Two electrons in FH⁸⁺, with neighbouring nuclei 1.1 bohr apart

Nuclei of charges 9 and 1 are fixed 1.1 bohr apart. In atomic units and in the continuum, an electron has h = −∇²/2 − Σ Zₖ/rₖ. Bound the lowest level E of H = h₁ + h₂ + 1/r₁₂.

Final and intermediate bounds are rounded outwards (lower ones down, upper ones up). Gaps come from the printed bounds.

1. The united atom. Sharing the kinetic energy and the repulsion as 9/10, 1/10 makes H an average of ions of charge 10. Their bare ground state has ⟨r₁₂⟩ = 7/32, so Bazley's projection gives E ≥ −100 + min(32/7, 75/2) = −668/7 ≥ −95.43.

2. The two lowest levels e₁ and e₂ of h. With K = (κ² − ∇²)/2, each 1/rₖ is K/κ on e^(−κrₖ) and at most K/(2κ) on its K-orthogonal complement (Coulomb Sturmians). In K's inner product their normalized overlap is S = (1 + κd)e^(−κd) at distance d. So h's nth level is at least −κ²/2 if Σ Zₖ + λₙ ≤ 2κ, where λₙ is the nth largest eigenvalue of SₖₗZₗ.
At κ = 9.51, S is at most 0.0004 (d = 1.1), and λ₁ is at most the largest row sum with the weights 1, 0.01:
nucleus 1: 9 + 0.01·0.0004 ≤ 9.001
nucleus 2: 1 + (9·0.0004)/0.01 = 1.36
As 10 + 9.001 ≤ 2·9.51, e₁ ≥ −9.51²/2 ≥ −45.23.
At κ = 5.50, S, rounded up by less than 0.001, is 0.017, and by interlacing λ₂ is at most the largest absolute row sum after removing nucleus 1:
nucleus 2: 1
As 10 + 1 ≤ 2·5.50, e₂ ≥ −15.13. Without repulsion, E ≥ −2·45.23 = −90.46.

3. Projecting on the unknown orbital. With Δ = e₂ − e₁, the dipole sum rule limits each coordinate's variance in h's ground state to 1/(2Δ), so ⟨r₁₂⟩ ≤ √(3/Δ) for two electrons in it. Bazley's bound 2e₁ + min(√(Δ/3), Δ) rises with both levels, so their lower bounds may stand in.
E ≥ −2·45.23 + min(√(30.1/3), 30.1) ≥ −87.30.

4. A trial state. Put both electrons in e^(−s) at nucleus 1, with s = 8.7r. Its kinetic energy is (1/2)·8.7², its self-repulsion is (5/8)·8.7, and its potential is 8.7·v(s), with v = 1/s − (1/s + 1)e^(−2s).
Charge 9 at the centre: v = 1.
Charge 1 at distance 1.1: s = 9.57 and v ≥ 0.10449.
So E ≤ 8.7² − 17.4·(9 + 0.10449) + (5/8)·8.7 ≤ −77.29.

Result: −87.30 ≤ E ≤ −77.29. Relative to the trial state's total binding, 77.29, the gaps are 23.5% (united atom), 17.0% (no repulsion) and 13.0% (sum rule). A Gaussian basis gives e₁ ≈ −41.41 and e₂ ≈ −11.39 (uncertified), with which step 3 would give −79.66. Every triplet lies above −45.23 − 15.13 = −60.36, so at least 16.93 above E.

Second case. Nuclei of charges 9 and 1 are fixed 1.4 bohr apart.

1. The united atom. As in the last case.

2. The two lowest levels e₁ and e₂ of h.
At κ = 9.51, S is at most 0.0001 (d = 1.4), and λ₁ is at most the largest row sum with the weights 1, 0.01:
nucleus 1: 9 + 0.01·0.0001 ≤ 9.001
nucleus 2: 1 + (9·0.0001)/0.01 = 1.09
As 10 + 9.001 ≤ 2·9.51, e₁ ≥ −9.51²/2 ≥ −45.23.
At κ = 5.50, S, rounded up by less than 0.001, is 0.004, and by interlacing λ₂ is at most the largest absolute row sum after removing nucleus 1:
nucleus 2: 1
As 10 + 1 ≤ 2·5.50, e₂ ≥ −15.13. Without repulsion, E ≥ −2·45.23 = −90.46.

3. Projecting on the unknown orbital. As in the last case.

4. A trial state. Put both electrons in e^(−s) at nucleus 1, with s = 8.7r. Its kinetic energy is (1/2)·8.7², its self-repulsion is (5/8)·8.7, and its potential is 8.7·v(s), with v = 1/s − (1/s + 1)e^(−2s).
Charge 9 at the centre: v = 1.
Charge 1 at distance 1.4: s = 12.18 and v ≥ 0.082101.
So E ≤ 8.7² − 17.4·(9 + 0.082101) + (5/8)·8.7 ≤ −76.90.

Result: −87.30 ≤ E ≤ −76.90. Relative to the trial state's total binding, 76.90, the gaps are 24.1% (united atom), 17.6% (no repulsion) and 13.5% (sum rule). A Gaussian basis gives e₁ ≈ −41.21 and e₂ ≈ −11.05 (uncertified), with which step 3 would give −79.25. Every triplet lies above −45.23 − 15.13 = −60.36, so at least 16.54 above E.

Third case. Nuclei of charges 9 and 1 are fixed 2 bohr apart.

1. The united atom. As in the last case.

2. The two lowest levels e₁ and e₂ of h.
At κ = 9.51, S is at most 0.0001 (d = 2), and λ₁ is at most the largest row sum with the weights 1, 0.01:
nucleus 1: 9 + 0.01·0.0001 ≤ 9.001
nucleus 2: 1 + (9·0.0001)/0.01 = 1.09
As 10 + 9.001 ≤ 2·9.51, e₁ ≥ −9.51²/2 ≥ −45.23.
At κ = 5.50, S, rounded up by less than 0.001, is 0.001, and by interlacing λ₂ is at most the largest absolute row sum after removing nucleus 1:
nucleus 2: 1
As 10 + 1 ≤ 2·5.50, e₂ ≥ −15.13. Without repulsion, E ≥ −2·45.23 = −90.46.

3. Projecting on the unknown orbital. As in the last case.

4. A trial state. Put both electrons in e^(−s) at nucleus 1, with s = 8.7r. Its kinetic energy is (1/2)·8.7², its self-repulsion is (5/8)·8.7, and its potential is 8.7·v(s), with v = 1/s − (1/s + 1)e^(−2s).
Charge 9 at the centre: v = 1.
Charge 1 at distance 2: s = 17.4 and v ≥ 0.057471.
So E ≤ 8.7² − 17.4·(9 + 0.057471) + (5/8)·8.7 ≤ −76.47.

Result: −87.30 ≤ E ≤ −76.47. Relative to the trial state's total binding, 76.47, the gaps are 24.8% (united atom), 18.3% (no repulsion) and 14.2% (sum rule). A Gaussian basis gives e₁ ≈ −41.00 and e₂ ≈ −10.72 (uncertified), with which step 3 would give −78.82. Every triplet lies above −45.23 − 15.13 = −60.36, so at least 16.11 above E.